Chiral XY chain in the potential 1.5(1 − cos x) + 0.4(1 − cos 2x)

An infinite classical chain has planar spins at angles xᵢ, and H = Σ [W(xᵢ₊₁ − xᵢ) + V(xᵢ)], with W(d) = 1 − cos(d − a) and V(x) = 1.5(1 − cos x) + 0.4(1 − cos 2x). Bound the least energy per site, E₀, over all configurations and mean twists, for a = 35°, 55°, 90°, 105°, 145° and 165°.

Bounds are rounded outwards (lower ones down, upper ones up) after allowing for numerical error, so even a round value can move by one in the last place. Gaps come from the printed bounds.

Give the link from x to y the energy W(y − x) + (V(x) + V(y))/2 + u(y) − u(x). For any bounded u the last two terms telescope, so the cheapest link bounds E₀ from below. The symmetry (x, y) → (−y, −x) allows an odd u, so take u = Σ bₘ sin mx, with m = 1 to n. A linear program chooses the bₘ, and interval arithmetic on a refined grid, with a bound on the curvature between its points, proves each minimum. By periodicity only |y − x − a| ≤ π matters.

For a = 35°, the trial state, from a search of periodic ones, has every x = 0°. It gives E₀ ≤ 0.18085. With u = 0 a cheapest link runs from about −10° to 10°, and changes sin x by 0.35, which a chain cannot do on average. Percentages are relative to the upper bound.

n | bₘ | lower bound | gap
0 | – | 0.0809 | 55%
1 | 0.58 | 0.18083 | 0.011%

For a = 55°, the trial state has every x = 0°. It gives E₀ ≤ 0.42643. With u = 0 a cheapest link runs from about −16° to 16°, and changes sin x by 0.55.

n | bₘ | lower bound | gap
0 | – | 0.198 | 54%
1 | 0.83 | 0.42637 | 0.014%

For a = 90°, the trial state has every x = 0°. It gives E₀ ≤ 1.00001, while states with mean steps of 51.4° and 60° lie 25% and 29% higher (such comparisons use unrounded energies, and omit rivals with periods over 7 sites, which can lie closer or slightly lower). With u = 0 a cheapest link runs from about −25° to 25°, and changes sin x by 0.85.

n | bₘ | lower bound | gap
0 | – | 0.517 | 48%
1 | 1.0 | 0.99999 | 0.0020%

For a = 105°, the trial state has every x = 0°. It gives E₀ ≤ 1.25882, while states with mean steps of 51.4° and 60° lie 9.3% and 11% higher. With u = 0 a cheapest link runs from about −30° to 30°, and changes sin x by 1.0.

n | bₘ | lower bound | gap
0 | – | 0.693 | 45%
1 | 0.866 | 1.24989 | 0.71%
2 | 0.87, 0.04 | 1.25857 | 0.020%

For a = 145°, the trial state takes x = 23.6°, 180°, 336.4° and repeats 360° further on, a mean step of 120°. It gives E₀ ≤ 1.56085, while states with mean steps of 144° and 102.9° lie 1.9% and 3.1% higher. With u = 0 a cheapest link runs from about −41° to 41°, and changes sin x by 1.3. A step is skipped if the linear program's unrounded optimum gains under 0.1% on the step before.

n | bₘ | lower bound | gap
0 | – | 1.258 | 19%
1 | 0.235 | 1.5443 | 1.1%
2 | – | gains under 0.1% | –
3 | 0.397, −0.020, −0.060 | 1.55467 | 0.40%
5 | not listed | 1.56082 | 0.0019%

For a = 165°, the trial state takes x = 0°, 180° and repeats 360° further on, a mean step of 180°. It gives E₀ ≤ 1.53408, while states with mean steps of 154.3° and 144° lie 2.6% and 3.7% higher. With u = 0 a cheapest link runs from about 0° to 166°, and changes sin x by 0.24.

n | bₘ | lower bound | gap
0 | – | 1.5012 | 2.1%
1 | 0.07 | 1.5097 | 1.6%
2 | 0.059, −0.068 | 1.52744 | 0.43%
3 | 0.291, −0.125, −0.096 | 1.53396 | 0.0078%

The lower bounds took 3 s.